17 free fermions in a polyomino of 16 squares

· · · · A ·
· B C D E F
· G H I · ·
J K L · · ·
M N O · · ·
P · · · · ·

A to P are unit squares. Spinless fermions fill the lowest 17 levels λₙ of the continuum −∇² in their union, which has hard walls. Bound each level and the total energy. Is Weyl's two-term formula a bound?

Bounds are rounded outwards (lower ones down, upper ones up). Gaps and percentages come from the printed numbers.

With area 16, the Li–Yau bound on the sum is 2π×17²/16 ≥ 113.4. Cutting the region into rectangles, and freeing each side that isn't entirely wall, lowers every level. A rectangle's levels are π² times the sum of (half-waves/length)² along x and y:

piece | size | hard on | levels/π²
A | 1×1 | left, right, top | 1 + (1/2)² = 5/4; too high: 1 + (3/2)² = 13/4
BCDGHI | 3×2 | left, top | (1/6)² + (1/4)² = 13/144; (1/2)² + (1/4)² = 5/16; (1/6)² + (3/4)² = 85/144; (5/6)² + (1/4)² = 109/144; (1/2)² + (3/4)² = 13/16; too high: (5/6)² + (3/4)² = 181/144
E | 1×1 | bottom | 0 + (1/2)² = 1/4; 1 + (1/2)² = 5/4; too high: 0 + (3/2)² = 9/4
F | 1×1 | right, bottom, top | (1/2)² + 1 = 5/4; too high: (3/2)² + 1 = 13/4
JKLMNO | 3×2 | left, right | (1/3)² + 0 = 1/9; (1/3)² + (1/2)² = 13/36; (2/3)² + 0 = 4/9; (2/3)² + (1/2)² = 25/36; 1 + 0 = 1; (1/3)² + 1 = 10/9; 1 + (1/2)² = 5/4; too high: (2/3)² + 1 = 13/9
P | 1×1 | left, right, bottom | 1 + (1/2)² = 5/4; too high: 1 + (3/2)² = 13/4

Hard partitions raise every level:

piece | size | levels/π²
A, P | 1×1 | 1 + 1 = 2; too high: 1 + 2² = 5
BCDGHI, JKLMNO | 3×2 | (1/3)² + (1/2)² = 13/36; (2/3)² + (1/2)² = 25/36; (1/3)² + 1 = 10/9; 1 + (1/2)² = 5/4; (2/3)² + 1 = 13/9; 1 + 1 = 2; (4/3)² + (1/2)² = 73/36; too high: (1/3)² + (3/2)² = 85/36
EF | 2×1 | (1/2)² + 1 = 5/4; 1 + 1 = 2; too high: (3/2)² + 1 = 13/4

Crouzeix–Raviart levels μₙ on triangles of diameter at most h give 1/λₙ ≤ 1/μₙ + (0.1893h)² (Liu). This proves λ₂₀ ≥ 21.6, which lets the Lehmann–Goerisch method turn 19 piecewise polynomial Ritz functions into lower bounds. Level by level, there are four lower bounds and two upper ones:

n | ≥ cut | ≥ enclosing 6×6 box | ≥ Liu | ≥ Lehmann | ≤ Ritz | ≤ partitioned
1 | 0.89 | 0.54 | 2.24 | 2.26363 | 2.26364 | 3.57
2 | 1.09 | 1.37 | 3.38 | 3.40750 | 3.40752 | 3.57
3 | 2.46 | 1.37 | 5.53 | 5.58170 | 5.58172 | 6.86
4 | 3.08 | 2.19 | 6.30 | 6.36821 | 6.36824 | 6.86
5 | 3.56 | 2.74 | 7.67 | 7.76628 | 7.76631 | 10.97
6 | 4.38 | 2.74 | 8.02 | 8.16772 | 8.16779 | 10.97
7 | 5.82 | 3.56 | 9.30 | 9.43750 | 9.43756 | 12.34
8 | 6.85 | 3.56 | 10.99 | 11.15534 | 11.15541 | 12.34
9 | 7.47 | 4.66 | 11.38 | 11.49028 | 11.49033 | 12.34
10 | 8.01 | 4.66 | 12.23 | 12.39179 | 12.39186 | 14.26
11 | 9.86 | 4.93 | 13.26 | 13.44477 | 13.44485 | 14.26
12 | 10.96 | 5.48 | 13.61 | 13.82948 | 13.82957 | 19.74
13 | 12.33 | 5.48 | 14.69 | 14.92174 | 14.92182 | 19.74
14 | 12.33 | 6.85 | 15.82 | 16.07082 | 16.07094 | 19.74
15 | 12.33 | 6.85 | 17.31 | 17.58699 | 17.58780 | 19.74
16 | 12.33 | 7.12 | 17.54 | 17.85266 | 17.85296 | 19.74
17 | 12.33 | 7.12 | 18.93 | 19.26312 | 19.26493 | 20.02

Below, bracketing sums the cut and partitioned columns, and the finer Liu row and the last row sum theirs. The other rows are separate runs. Rows with a polynomial degree use Lehmann–Goerisch and Ritz, on meshes that are plain or graded towards the re-entrant corners. Liu's totals are compared with the last upper bound.

method | size | total ≥ | total ≤ | gap/upper | time
bracketing | 6 and 5 pieces | 126 | 228 | 45% | –
Liu, h = 0.50 | 360 edges | 157.7 | – | 17% | 40 ms
Liu, h = 0.13 | 6048 edges | 188.2 | – | 1.5% | 0.6 s
degree 2 | 105 functions | no bound, as Ritz value 19 is 23.44 | 203.4 | – | 6 ms
degree 3 | 253 functions | 186.8 | 192.2 | 2.8% | 20 ms
degree 3, graded | 865 functions | 189.2 | 191.5 | 1.2% | 50 ms
degree 5, graded | 4221 functions | 190.9995 | 191.0033 | 0.0020% | 0.3 s

With perimeter 24, Weyl's (16λ − 24√λ)/(4π) = n − 1/2 gives 2.98, 4.28, 5.47, 6.60, 7.70, 8.76, 9.80, 10.8, 11.8, 12.8, 13.8, 14.8, 15.8, 16.7, 17.7, 18.7, 19.6. It is over 0.6% too high for n = 1, 2, 4, 6, 7, 9, 10, 11, 12, 13, 14, 15, 16 and 17 and over 0.6% too low for n = 3, 5 and 8, so it bounds the levels from neither side. Its total is 198.